Spin-3/2 Ising model on the pyrochlore lattice, with J₁, J₂, h and D

The infinite pyrochlore lattice has sites (0,0,0), (1,1,0), (1,0,1), (0,1,1), repeated with periods (2,2,0), (2,0,2) and (0,2,2), with metric R² = x² + y² + z². Each site has a doubled spin S = ±1 or ±3, and H = Σ J SᵢSⱼ + Σ D Sᵢ² − Σ h Sᵢ, counting each pair once, with couplings labelled by symmetry class.

class | R² | example | pairs per site
1 | 2 | (0,0,0) to (1,1,0) | 3
2 | 6 | (0,0,0) to (2,−1,1) | 6

Bound the ground-state energy per site, E₀, for (J₁, J₂, h, D) = (4, −2, 49, 11), (8, −1, 1, 3), (10, −1, 108, 16), (6, −1, 1, 9), (3, −1, 38, 6), (−3, 1, 5, 3) and (4, −1, 19, 1).

With spatial averages M = ⟨S⟩, Q = ⟨S²⟩ and C = ⟨SᵢSⱼ⟩, the energy per site is E = 3J₁C₁ + 6J₂C₂ − hM + DQ. An inequality that holds in every state of a small cluster can be averaged over all the cluster's symmetry images. That makes it a linear constraint on these moments in any configuration, periodic or not. Below, a, b, c, … are the values on a cluster's sites, in order, and brackets give the classes of their pairs. Each step adds a constraint that the last optimum violates, and minimizes E again. The steps were picked from a wider search, with the final certificate known.

For (4, −2, 49, 11), E = −49M + 11Q + 12C₁ − 12C₂. Term by term, E ≥ −352 at the moments (M, Q, C₁, C₂) = (3, 1, −9, 9).
On the site a (0,0,0), ⟨(a−2)²⟩ = 4 − 4M + Q ≥ 1, as the sum is odd, so L₁ = 3 − 4M + Q ≥ 0. It was −8 at the last optimum; now linear programming gives E ≥ −264 at (3, 9, −9, 9).
On (0,0,0), (1,1,0) [in class 1], (a+b−3)² ≥ 1 gives L₂ = 4 − 6M + Q + C₁ ≥ 0. It was −14; now E ≥ −517/3 at (−2/3, 1, −9, 9).
On the sites of L₂, (a+b−1)² ≥ 1 gives L₃ = −2M + Q + C₁ ≥ 0. It was −20/3; now E ≥ −142 at (1, 9, −7, 9).
On the sites of L₂, −3a − 3b + ab ≥ −9 in all 4² states, so L₄ = 9 − 6M + C₁ ≥ 0. It was −4; now E ≥ −138 at (1, 5, −3, 9).
On (0,0,0), (2,−1,1) [in class 2], (b−a+1)² ≥ 1 gives L₅ = Q − C₂ ≥ 0. It was −4; now E ≥ −117 at (0, 9, −9, 9).
On the triangle a (0,0,0), b (1,1,0), c (2,−1,1) [ab in class 1; ac, bc in 2], (a+b−c−2)² ≥ 1 gives L₆ = 3 − 4M + 3Q + 2C₁ − 4C₂ ≥ 0. It was −24; now E ≥ −55 at (2, 5, 3, 4).
On the regular tetrahedron a (0,0,0), b (1,1,0), c (1,0,1), d (0,1,1) [all pairs in class 1], ⟨(a+b+c+d−9)²⟩ = 81 − 72M + 4Q + 12C₁ ≥ 1, so L₇ = 20 − 18M + Q + 3C₁ ≥ 0. It was −2; now E ≥ −103/2 at (5/2, 7, 6, 13/2).
The certificate is E + 103/2 = (1/4)L₁ + (3/4)L₄ + 3L₆ + (7/4)L₇, in which no term is negative. From above, a search of periodic cells suggests S = +1 at (0,0,0), (2,3,1), (3,1,2), (1,2,3); otherwise S = +3, with periods (4,0,0), (0,4,0), (0,0,4) (16-site cell). Per cell SᵢSⱼ sums to 288 over 48 and 624 over 96 pairs, which matches the optimum, so E₀ = −103/2.
Relative to the ordering energy (a uniformly random configuration’s energy minus this one’s), 55 + 103/2 = 213/2, the gap went 282%, 200%, 113%, 85%, 81%, 62%, 3.3%, 0, and dropping one constraint reopens it to 0.23% (L₁), 0.47% (L₄), 62% (L₆) or 3.3% (L₇). The simpler choice of S = +3 where 2x + y ≡ 0, 3 mod 4; otherwise S = +1 (8-site cell) has moments (2, 5, 11/3, 13/3), so the certificate's nonzero term is L₄ = 2/3, and it lies (3/4)·(2/3) = 1/2 above the lower bound.

For (8, −1, 1, 3), E = −M + 3Q + 24C₁ − 6C₂. With L₁ to L₇, E ≥ −222 at (−3, 9, −9, 6).
On the sites of L₆, ab − ac − bc ≥ −9 in all 4³ states, so L₈ = 9 + C₁ − 2C₂ ≥ 0. It was −12; now E ≥ −204 at (−3, 3, −9, 0).
On the sites of L₇, ⟨(a+b+c+d+1)²⟩ = 1 + 8M + 4Q + 12C₁ ≥ 1, so L₉ = 2M + Q + 3C₁ ≥ 0. It was −30; now E ≥ −153/2 at (9/10, 9, −18/5, 27/10).
On the sites of L₇, ⟨(a+b+c+d−1)²⟩ = 1 − 8M + 4Q + 12C₁ ≥ 1, so L₁₀ = −2M + Q + 3C₁ ≥ 0. It was −18/5; now E ≥ −63 at (0, 9, −3, 3).
The certificate is E + 63 = 3L₈ + (13/4)L₉ + (15/4)L₁₀ + 4(9 − Q). Take S = −3 where 2x + y ≡ 0, 3 mod 4; otherwise S = +3 (8-site cell). Per cell SᵢSⱼ sums to −72 over 24 and 144 over 48 pairs, which matches the optimum, so E₀ = −63.
Relative to the ordering energy, 15 + 63 = 78, the gap went 204%, 181%, 17%, 0, and dropping one constraint reopens it to 23% (L₈), 50% (L₉) or 17% (L₁₀). For general couplings the multipliers are −3J₂ on L₈, (2J₁ + 2J₂ − h)/4 on L₉, (2J₁ + 2J₂ + h)/4 on L₁₀ and J₁ + J₂ − D on (9 − Q). Varying h alone, the proof holds for −14 ≤ h ≤ 14.

For (10, −1, 108, 16), E = −108M + 16Q + 30C₁ − 6C₂. With L₁ to L₁₀, E ≥ −199/2 at (5/4, 4, −1/2, 9/4).
On the sites of L₇, ⟨(a+b+c+d−5)²⟩ = 25 − 40M + 4Q + 12C₁ ≥ 1, so L₁₁ = 6 − 10M + Q + 3C₁ ≥ 0. It was −4; now E ≥ −139/2 at (7/4, 4, 5/2, 13/4).
On the sites of L₇, ⟨(a+b+c+d−7)²⟩ = 49 − 56M + 4Q + 12C₁ ≥ 1, so L₁₂ = 12 − 14M + Q + 3C₁ ≥ 0. It was −1; now E ≥ −69 at (3/2, 3, 2, 5/2).
The certificate is E + 69 = (5/2)L₁ + (3/2)L₆ + (17/2)L₁₁ + (1/2)L₁₂. Take S = +3 at (0,0,0), (2,3,1), (3,1,2), (1,2,3); otherwise S = +1, with periods (4,0,0), (0,4,0), (0,0,4) (16-site cell). Per cell SᵢSⱼ sums to 96 over 48 and 240 over 96 pairs, which matches the optimum, so E₀ = −69.
Relative to the ordering energy, 80 + 69 = 149, the gap went 20%, 0.34%, 0, and dropping one constraint reopens it to 2.0% (L₆), 9.7% (L₁₁) or 0.34% (L₁₂). Dropping just L₁ costs nothing. As M = 3/2 + (1/4)L₁₁ − (1/4)L₁₂, any configuration within ε of E₀ has 3/2 − (1/2)ε ≤ M ≤ 3/2 + (1/34)ε.

For (6, −1, 1, 9), E = −M + 9Q + 18C₁ − 6C₂. With L₁ to L₁₂, E ≥ −7 at (0, 5, −5/3, 11/3).
On a (1,1,0), b (2,2,0), c (1,0,1), d (0,1,1), e (2,3,1), f (2,0,2), g (2,1,3) [ab, ac, ad, be, cd, cf, fg in 1; ae, af, bc, bd, cg, df in 2; bf, de, dg, eg in a further class 3, with R² = 8; ag, bg, ce, ef in a further class 4, with R² = 10], ⟨(b+e+f+g−a−c−d)²⟩ = 7Q + 6C₁ − 12C₂ ≥ 1, so L₁₃ = −1 + 7Q + 6C₁ − 12C₂ ≥ 0. It was −20; now E ≥ 1 at (0, 1, −1/3, 1/3).
The certificate is E − 1 = (9/4)L₉ + (11/4)L₁₀ + (1/2)L₁₃ + (1/2)(−1 + Q). Take S = −1 where 2x + y ≡ 0, 1 mod 4; otherwise S = +1 (8-site cell). Per cell SᵢSⱼ sums to −8 over 24 and 16 over 48 pairs, which matches the optimum, so E₀ = 1.
Relative to the ordering energy, 45 − 1 = 44, the gap went 18%, 0, and dropping one constraint reopens it to 61% (L₉), 11% (L₁₀) or 18% (L₁₃). For general couplings the multipliers are (2J₁ + 2J₂ − h)/4 on L₉, (2J₁ + 2J₂ + h)/4 on L₁₀, −J₂/2 on L₁₃ and (5J₂ + 2D − 2J₁)/2 on (−1 + Q). Varying h alone, the proof holds for −10 ≤ h ≤ 10. Above 10 the structure is beaten by S = −1 at (0,0,0), (2,3,1), (3,1,2), (1,2,3); otherwise S = +1, with periods (4,0,0), (0,4,0), (0,0,4) (16-site cell), with moments (1/2, 1, 0, 1/2).

For (3, −1, 38, 6), E = −38M + 6Q + 9C₁ − 6C₂. With L₁ to L₁₃, E ≥ −40 at (2, 7, 3, 11/2).
On the sites of L₁₃, ⟨(b+e+f+g−a−c−d−2)²⟩ = 4 − 4M + 7Q + 6C₁ − 12C₂ ≥ 1, so L₁₄ = 3 − 4M + 7Q + 6C₁ − 12C₂ ≥ 0. It was −4; now E ≥ −39 at (2, 5, 11/3, 13/3).
The certificate is E + 39 = (1/2)L₁ + (3/2)L₇ + (1/2)L₁₂ + (1/2)L₁₄. Take S = +3 where 2x + y ≡ 0, 3 mod 4; otherwise S = +1 (8-site cell). Per cell SᵢSⱼ sums to 88 over 24 and 208 over 48 pairs, which matches the optimum, so E₀ = −39.
Relative to the ordering energy, 30 + 39 = 69, the gap went 1.4%, 0, and dropping one constraint reopens it to 2.2% (L₇), 0.72% (L₁₂) or 1.4% (L₁₄). Dropping just L₁ costs nothing. The simpler choice of S = +3 where z ≡ 1 mod 2; otherwise S = +1 (4-site cell) has moments (2, 5, 11/3, 11/3), so the certificate's nonzero term is L₁₄ = 8, and it lies (1/2)·8 = 4 above the lower bound.

For (−3, 1, 5, 3), E = −5M + 3Q − 9C₁ + 6C₂. With L₁ to L₁₄, E ≥ −137 at (1, 1, 9, −9).
On the sites of L₅, (a+b−1)² ≥ 1 gives L₁₅ = −2M + Q + C₂ ≥ 0. It was −10; now E ≥ −111 at (−3, 3, 9, −9).
On the sites of L₂, (a−b+1)² ≥ 1 gives L₁₆ = Q − C₁ ≥ 0. It was −6; now E ≥ −108 at (0, 9, 9, −9).
On (−1,−1,0), (0,0,0), (1,0,1) [ab, bc in 1; ac in 2], −ab + ac − bc ≥ −9 in all 4³ states, so L₁₇ = 9 − 2C₁ + C₂ ≥ 0. It was −18; now E ≥ −189/5 at (9/5, 21/5, 21/5, −3/5).
On a (3,−1,0), b (1,1,0), c (2,2,0), d (1,0,1), e (3,2,1), f (2,0,2) [bc, bd, ce, df in 1; ad, af, be, bf, cd, ef in 2; ab, cf, de in 3; ac, ae in 4], ⟨(a+2b−c−d+e+f−2)²⟩ = 4 − 12M + 9Q − 12C₁ + 12C₂ ≥ 1, so L₁₈ = 1 − 4M + 3Q − 4C₁ + 4C₂ ≥ 0. It was −64/5; now E ≥ −83/3 at (7/3, 19/3, 19/3, 11/3).
On the sites of L₁₈, ⟨(a+2b−c−d+e+f−4)²⟩ = 16 − 24M + 9Q − 12C₁ + 12C₂ ≥ 1, so L₁₉ = 5 − 8M + 3Q − 4C₁ + 4C₂ ≥ 0. It was −16/3; now E ≥ −179/7 at (1, 39/7, 39/7, 15/7).
On a cluster of 6 sites, optimized weights (not listed), checked on all 4⁶ states, give L₂₀ = 45 − 12M + 9Q − 22C₁ + 12C₂ ≥ 0. It was −96/7; now E ≥ −121/5 at (1, 37/5, 21/5, −3/5).
The certificate is E + 121/5 = 2L₁₇ + (9/20)L₁₈ + (1/4)L₁₉ + (1/10)L₂₀. Take S = −3 at (0,0,0), (3,3,0), (3,0,3), (0,3,3); otherwise S = +3, with periods (4,0,0), (0,4,0), (0,0,4) (16-site cell). Per cell SᵢSⱼ sums to 216 over 48 and 0 over 96 pairs, and the moments are (3/2, 9, 9/2, 0), so −121/5 ≤ E₀ ≤ −21. The gap, (9/20)·4 + (1/4)·2 + (1/10)·9 = 16/5, comes from L₁₈ = 4, L₁₉ = 2 and L₂₀ = 9. The search did not close it.
Relative to the ordering energy, 15 + 21 = 36, the gap went 322%, 250%, 242%, 47%, 19%, 13%, 8.9%, and dropping one constraint widens it to 27% (L₁₇), 25% (L₁₈), 12% (L₁₉) or 13% (L₂₀). The simpler choice of S = +1 where x + y − z ≡ 2, 6 mod 8; S = −3 for 0; otherwise S = +3 (8-site cell) has moments (1/4, 7, 9/2, 0), so the certificate's nonzero terms are L₁₈ = 3, L₁₉ = 6 and L₂₀ = 6, and it lies (9/20)·3 + (1/4)·6 + (1/10)·6 = 69/20 above the lower bound.

For (4, −1, 19, 1), E = −19M + Q + 12C₁ − 6C₂. With L₁ to L₂₀, E ≥ −219/4 at (3/4, 9, −5/2, 13/4).
On the regular tetrahedron a (0,0,0), b (1,1,0), c (1,0,1), d (0,1,1), add these lines, whose means follow the arrows:
  −3(a + b + c + d) → −12M
  ab + ac + ad + bc + bd + cd → 6C₁
Over 4⁴ states the least sum is −18, so L₂₁ = 3 − 2M + C₁ ≥ 0. It was −1; now E ≥ −189/4 at (5/4, 8, −1/2, 17/4).
On the octahedron a (2,1,−1), b (1,2,−1), c (0,0,0), d (2,2,0), e (1,0,1), f (0,1,1), add:
  −12(a + b + c + d + e + f) → −72M
  3(a² + b² + c² + d² + e² + f²) → 18Q
  6(ab + ad + bd + ce + cf + ef) → 36C₁
  −8(ac + ae + bc + bf + de + df) → −48C₂
Over 4⁶ states the least sum is −162, so L₂₂ = 27 − 12M + 3Q + 6C₁ − 8C₂ ≥ 0. It was −1; now E ≥ −519/11 at (12/11, 87/11, −9/11, 45/11).
On a cluster of 9 sites, optimized weights (not listed), checked on all 4⁹ states, give L₂₃ = 81 + 27Q + 32C₁ − 68C₂ ≥ 0. It was −108/11; now E ≥ −798/17 at (21/17, 141/17, −9/17, 72/17).
The certificate is E + 798/17 = (175/102)L₈ + (150/17)L₂₁ + (23/204)L₂₂ + (5/204)L₂₃. Take S = −3 at (0,0,0), (2,3,1), (3,1,2), (1,2,3); otherwise S = +3, with periods (4,0,0), (0,4,0), (0,0,4) (16-site cell). Per cell SᵢSⱼ sums to 0 over 48 and 432 over 96 pairs, and the moments are (3/2, 9, 0, 9/2), so −798/17 ≤ E₀ ≤ −93/2. The gap, (5/204)·18 = 15/34, comes from L₂₃ = 18. The search did not close it.
Relative to the ordering energy, 5 + 93/2 = 103/2, the gap went 16%, 1.5%, 1.3%, 0.86%, and dropping one constraint widens it to 2.7% (L₈), 16% (L₂₁), 1.0% (L₂₂) or 1.3% (L₂₃). The simpler choice of S = −3 where 2x + y ≡ 0, 3 mod 4; otherwise S = +3 (8-site cell) has moments (0, 9, −3, 3), so the certificate's nonzero terms are L₂₂ = 12 and L₂₃ = 24, and it lies (23/204)·12 + (5/204)·24 = 33/17 above the lower bound.

The searches whose results were kept took 1 s.